Weighted clusters for the spin-1/2 Heisenberg model on a bond-depleted square lattice, J = (1, 0.3, 1)

Spins 1/2 sit on an infinite square lattice with 1/3 of its bonds removed. Its 2D cell has three sites (A, B1, B2), and A(1,0) is A shifted by (1,0) cells. Each cell's four bonds form three symmetry classes:
class 1, J₁ = 1: A–A(1,0) (making chains)
class 2, J₂ = 0.3: B1–B2(0,1) (making dimers)
class 3, J₃ = 1: A–B1, A–B2 (making three-site paths)
H = Σ J Sᵢ·Sⱼ counts each bond once, with ħ = 1. Bound the ground-state energy per site, e.

Bounds are rounded outwards (lower ones down, upper ones up). Unless stated otherwise, gaps and percentages come from the printed numbers.

Let c₁, c₂, c₃ be the means of ⟨S·S⟩ over each class. Then e = (1/3)c₁ + 0.1 c₂ + (2/3)c₃. Adding angular momenta shows c₂ + c₃ ≥ −1 on a two-arm star (B1, A, B2(0,1)), c₁ + 2c₃ ≥ −5/4 on a three-arm star (A, B1, B2, A(1,0)) and 2c₁ + 2c₃ ≥ −3/2 on a four-arm star (A, B1, B2, A(1,0), A(−1,0)). Multiplying by 0.1, 7/30 and 0.05 and summing gives e ≥ −0.4667.

Any state bounds e from above. These repeat a unit along the given cell vectors, perhaps with commuting or disjoint gates on top, so that interval arithmetic can evaluate them on the infinite lattice.
optimized unit | repeated by | e ≤
six unentangled spins | (2,0) (1,−1) | −0.275 + 10⁻⁶
six spins with 8 commuting gates exp(−iθSᶻSᶻ), one a bond, in local axes | (2,0) (1,−1) | −0.3840
one 12-site cluster | (4,0) (1,1) | −0.3854
one 12-site cluster joined by three 4-site gates | (4,0) (1,1) | −0.3933

For Anderson's cluster bound, spread one cell's total couplings, 1 for c₁, 0.3 for c₂ and 2 for c₃, over the matching terms in a cluster, to make an operator W. Averaged over its symmetry copies, ⟨W⟩ = 3e in the ground state, so e ≥ λ/3 for its lowest eigenvalue λ. The weights can be tuned, and other terms added with weights that cancel over equivalent places, since neither changes that average. These are six of 47 clusters tried with tuned weights, each the best trade-off of bound and simplicity in its size range, except IV, picked as a weaker contrast:
I, B1 with its two neighbours and four further sites: B1, A, B2(0,1), A(0,1), B2, A(1,0), A(−1,0)
II, A with its four neighbours and four further sites: A, A(1,0), A(−1,0), B1, B2, B1(0,−1), B2(0,1), A(0,1), A(0,−1)
III, A with its four neighbours and six further sites: A, A(1,0), A(−1,0), B1, B2, B1(0,−1), B2(0,1), B1(1,0), B1(−1,0), B2(1,0), B2(−1,0)
IV, an octagon with four of its eight neighbours: A, B1, B2(0,1), A(0,1), A(1,1), B2(1,1), B1(1,0), A(1,0), A(−1,0), A(2,0), A(−1,1), A(2,1)
V, A with its four neighbours and eight further sites: A, A(1,0), A(−1,0), B1, B2, A(2,0), A(−2,0), B1(0,−1), B2(0,1), B1(1,0), B1(−1,0), B2(1,0), B2(−1,0)
VI, a class-1 bond with its six neighbours and eight further sites: A, A(1,0), A(−1,0), A(2,0), B1, B2, B1(1,0), B2(1,0), B1(0,−1), B2(0,1), B1(1,−1), B2(1,1), A(0,1), A(0,−1), A(1,1), A(1,−1)

The table has certified lower bounds on e, with the number of free weights in brackets. The gap is from a row's best bound to the best trial state's energy, relative to that energy's magnitude, 0.3933.
cluster | sites | bonds by class | equal weights | tuned weights | added pair terms | added four-site terms | gap | seconds
I | 7 | 2+1+3 | −0.4682 | −0.4282 (2) | −0.4253 (4) | −0.4253 (7) | 8.1% | 0.1
II | 9 | 2+2+4 | −0.5049 | −0.4246 (1) | −0.4246 (2) | none free | 8.0% | 0.2
III | 11 | 2+2+6 | −0.4310 | −0.4185 (1) | −0.4149 (3) | −0.4146 (11) | 5.4% | 0.4
IV | 12 | 6+2+4 | −0.5282 | −0.5241 (1) | −0.5236 (5) | −0.5236 (53) | 33% | 1
V | 13 | 4+2+6 | −0.4258 | −0.4152 (2) | −0.4108 (7) | not run | 4.4% | 0.8
VI | 16 | 5+4+8 | −0.4761 | −0.4168 (3) | −0.4118 (10) | not run | 4.7% | 20
On V, tuned weights close 33% of the gap from −0.4258 and added pair terms 14%. The 11 sites of III beat the 12 of IV by 0.109.

Number the sites of V from 1 to 13. Each row's terms share its weight evenly.
for | terms | equal weight | mean in a ground state of that W | tuned weight
c₁ | 1–2, 1–3 | 0.5 | −0.186 | 0.85
c₁ | 2–6, 3–7 | 0.5 | −0.337 | 0.15
c₂ | 4–9, 5–8 | 0.3 | −0.496 | 0.3
c₃ | 1–4, 1–5 | 2/3 | −0.425 | 1.32
c₃ | 2–10, 2–12, 3–11, 3–13 | 4/3 | −0.438 | 0.68
Equal weights let c₁ be −0.337 on 2–6 but −0.186 on the equivalent 1–2. Tuning gives these two terms the weights 0.075 and 0.43, and both means become −0.245 in a mixture of the tuned W's lowest states. For total Sᶻ = 1/2, 3/2, 5/2, 7/2, 9/2, W's lowest levels are −1.2456, −1.2456, −1.2456, −1.0724, −0.8386, and no other sector goes below the least of them. With these rounded weights, interval Cholesky factorization proves W ≥ −1.2456, so e ≥ −0.4152.

That optimum still tells apart operators that the lattice makes equivalent. Added terms equalize the sets (a) and (b) in turn, each the best of up to four tried, using three of the five further free weights.
set | added terms | mean beforehand | weight
(a) | S·S on 1–10, 1–11, 1–12, 1–13 | 0.164 | −0.166
(a) | S·S on 2–4, 2–5, 3–4, 3–5 | 0.178 | −0.028
(a) | S·S on 6–10, 6–12, 7–11, 7–13 | 0.232 | 0.194
(b) | S·S on 4–5 | 0.229 | −0.268
(b) | S·S on 10–12, 11–13 | 0.250 | 0.268
The five earlier weights are now 0.714, 0.286, 0.3, 1.1, 0.9. With this rounding, W ≥ −1.2326, so e ≥ −0.4109, a gain of 0.0043. With unrounded weights, the two steps bring 70% and 30% of the gain. The table's −0.4108 comes from a separate certificate, with all seven free weights tuned to seven decimals.

The best lower bound is the table's entry for V with added pair terms, whose certificate isn't printed. So −0.4108 ≤ e ≤ −0.3933, which is 0.1183 to 0.1358 below the unentangled state's −0.275. Quantum Monte Carlo on 900 sites at temperature 1/40 gives an uncertified −0.3993 ± 0.0001, 66% of the way from the lower bound to the upper.
uncertified mean | optimum of cluster V | best trial state | difference × coefficient in e
c₁ | −0.2328 | −0.2284 | 0.0015
c₂ | −0.4012 | −0.2320 | 0.0169
c₃ | −0.4396 | −0.4410 | −0.0009
The last column adds up to 0.0175, which is cluster V's gap.

Retuning cluster V, without added terms, at other values of J₂ gives these bounds, beside its uncertified means:
J₂ | e ≥ | c₁ | c₂ | c₃
−0.3 | −0.4035 | −0.25 | 0.21 | −0.45
−0.1 | −0.3895 | −0.24 | 0.21 | −0.45
0.1 | −0.3901 | −0.24 | −0.30 | −0.45
0.5 | −0.4462 | −0.26 | −0.50 | −0.41
0.7 | −0.4809 | −0.28 | −0.54 | −0.39
1.1 | −0.5576 | −0.32 | −0.60 | −0.35
Used as a trial state at another J₂, the original ground state has energy e + ((1/3)c₂)(J₂ − 0.3), which can't be below that row's bound. Since e ≤ −0.3933, J₂ = 1.1 gives c₂ ≥ (−0.5576 + 0.3933)/(4/15) ≥ −0.617 and J₂ = 0.1 gives c₂ ≤ (−0.3901 + 0.3933)/(−1/15) ≤ −0.048.